Local-energy lower bounds in the singlet M = 0⁺ sector of charges −1, −1, +5/4 with masses 1, 1, ∞ in a plane

Particles 1, 2 and 3 have charges −1, −1, +5/4 and masses 1, 1, ∞, and move in a continuous plane, with 1/r potentials. The first two are identical, with spin ½. With ħ = 1,
H = p₁²/2 + p₂²/2 − 1.25/r₁ − 1.25/r₂ + 1/r₁₂,
where r₁ and r₂ are measured from particle 3.
The singlet M = 0⁺ sector has angular momentum 0, even parity under reflection and symmetry in the positions of 1 and 2. Its continuum starts at E∞ = −3.125, the 1s energy of the pair (1, 3). Bound the bottom E₁ of its spectrum from below without knowing any higher level, with gaps relative to the binding energy B = E∞ − E₁.

Bounds and the final range are rounded outwards (lower ends down, upper ends up). Gaps come from the printed numbers.

Barta's inequality. Take φ = exp(−S), which needn't be normalizable. Writing ψ = φf gives ⟨H⟩ = ∫ |φ|² Σᵢ|∇ᵢf|²/(2mᵢ) + ⟨Hφ/φ⟩, so E₁ is at least the infimum of the local energy Hφ/φ = V + Σᵢ(ΔᵢS − |∇ᵢS|²)/(2mᵢ). The poles of the potential V cancel if S's slope in each distance is exactly that pair's reduced mass times its attraction, divided by ½ (in a plane), here 1 × 1.25/0.5 and −0.5 × 1/0.5. That gives S₀ = 2.5r₁ + 2.5r₂ − r₁₂ and, with θᵢ the angle at particle i,
Hφ/φ = −7.25 + 2.5 cos θ₁ + 2.5 cos θ₂.
This is least on a straight line, since a stationary triangle would need all three cosines' coefficients to share a strict sign. With particle 1, 2 or 3 in the middle it is −7.25, −7.25 or −2.25, so E₁ ≥ −7.25. Dropping the repulsion gives −6.25, which is better. From above, 154 Hylleraas terms give E₁ ≤ −3.9062, which sets the scale B ≈ 0.7812.

Cubic corrections. Take S = S₀ + P/(ℓ² + r₁² + r₂²) with ℓ = 1, where the cubic P leaves those slopes unchanged wherever two particles meet. Hφ/φ is concave in P, so the best P solves a convex problem. Its terms were dropped one at a time, always the one least missed on a sample of triangles. The table admits them in the reverse order, and gives the best bound so far:
term added | E₁ ≥ | gap/B
(r₁ + r₂)(r₁r₂ − r₁₂²) | −7.25 | 4.3
r₁₂² | −6.2 | 2.9
(r₁³ + r₂³) | −5.35 | 1.8
r₁₂³ | −5.32 | 1.8
[r₁r₂(r₁ + r₂ − r₁₂) + r₁₂(r₁² + r₂²)/2] | −5.09 | 1.5
(r₁² + r₂²) | −5.03 | 1.4
With all the terms, ℓ = 0.08 gives −5.89, ℓ = 0.2 gives −5.53 and ℓ = 0.4 gives −5.26.

Certificates. Clearing denominators turns Hφ/φ − E into a polynomial of degree 11, and its Bernstein coefficients are checked to be nonnegative on boxes of size and shape that cover all triangles, however large. With P's coefficients rounded, which can cost a little,
P = 0.4r₁₂² − 0.44(r₁ + r₂)(r₁r₂ − r₁₂²) proves E₁ ≥ −6.21;
P = 0.62r₁₂² − 0.62(r₁³ + r₂³) − 0.21(r₁ + r₂)(r₁r₂ − r₁₂²) proves E₁ ≥ −5.37;
P = 0.22(r₁² + r₂²) + 0.5r₁₂² − 1.2(r₁³ + r₂³) − 0.52r₁₂³ − 0.8(r₁ + r₂)(r₁r₂ − r₁₂²) + 0.98[r₁r₂(r₁ + r₂ − r₁₂) + r₁₂(r₁² + r₂²)/2] proves E₁ ≥ −5.06. On a few triangles, the local energy of S₀ compares as follows with that for the last P, whose three parts use the unrounded slopes:
r₁, r₂, r₁₂ | Hφ/φ for S₀ | S's three slopes | V | terms linear in S | quadratic term | Hφ/φ
0.3, 0.6, 0.3 | −7.3 | 2.46, 1.99, −0.562 | −2.9 | 4.0 | −5.6 | −4.5
0.3, 0.6, 0.6 | −4.4 | 2.48, 2.06, −0.347 | −4.6 | 4.8 | −4.5 | −4.3
0.6, 0.9, 1.2 | −3.3 | 2.33, 1.82, −0.135 | −2.6 | 1.8 | −4.0 | −4.8
0.9, 1.2, 1.5 | −3.8 | 2.14, 1.66, −0.0541 | −1.8 | 0.9 | −3.5 | −4.4
1.2, 1.5, 0.3 | −7.3 | 2.19, 1.71, −0.680 | 1.458 | −0.533 | −4.643 | −3.718
1.8, 2.4, 3 | −3.8 | 2.11, 1.50, −0.0704 | −0.9 | 0.3 | −3.2 | −3.8

What holds the cubic bound down at ℓ = 1. The dual optimum (uncertified) is a distribution over the triangles where Hφ/φ is least, here with r₁ ≤ r₂. Each row merges nearby triangles and shows the heaviest:
weight | r₁, r₂, r₁₂
45% | 0.67, 0.67, 1.19
27% | 0.214, 0.214, ≈ 0 (flat)
19% | infinitely large, as ≈ 0 : 1.00 : 1.00 (flat)
8% | ≈ 0, 0.525, 0.525 (flat)
1% | all others

Higher degrees. Take S = S₀ + P/(ℓ² + r₁² + r₂²)ⁿ, with P of degree 2n + 1 and ℓ from a coarse scan:
n | coefficients | ℓ | E₁ ≥ | gap/B | seconds
1 | 6 | 1 | −5.03 | 1.4 | 0.5
2 | 23 | 0.7 | −4.145 | 0.31 | 2
3 | 55 | 0.4 | −3.9807 | 0.095 | 8
4 | 106 | 0.4 | −3.9263 | 0.026 | 40
So −3.9263 ≤ E₁ ≤ −3.9062. The binding energy lies between 0.7812 and 0.8013.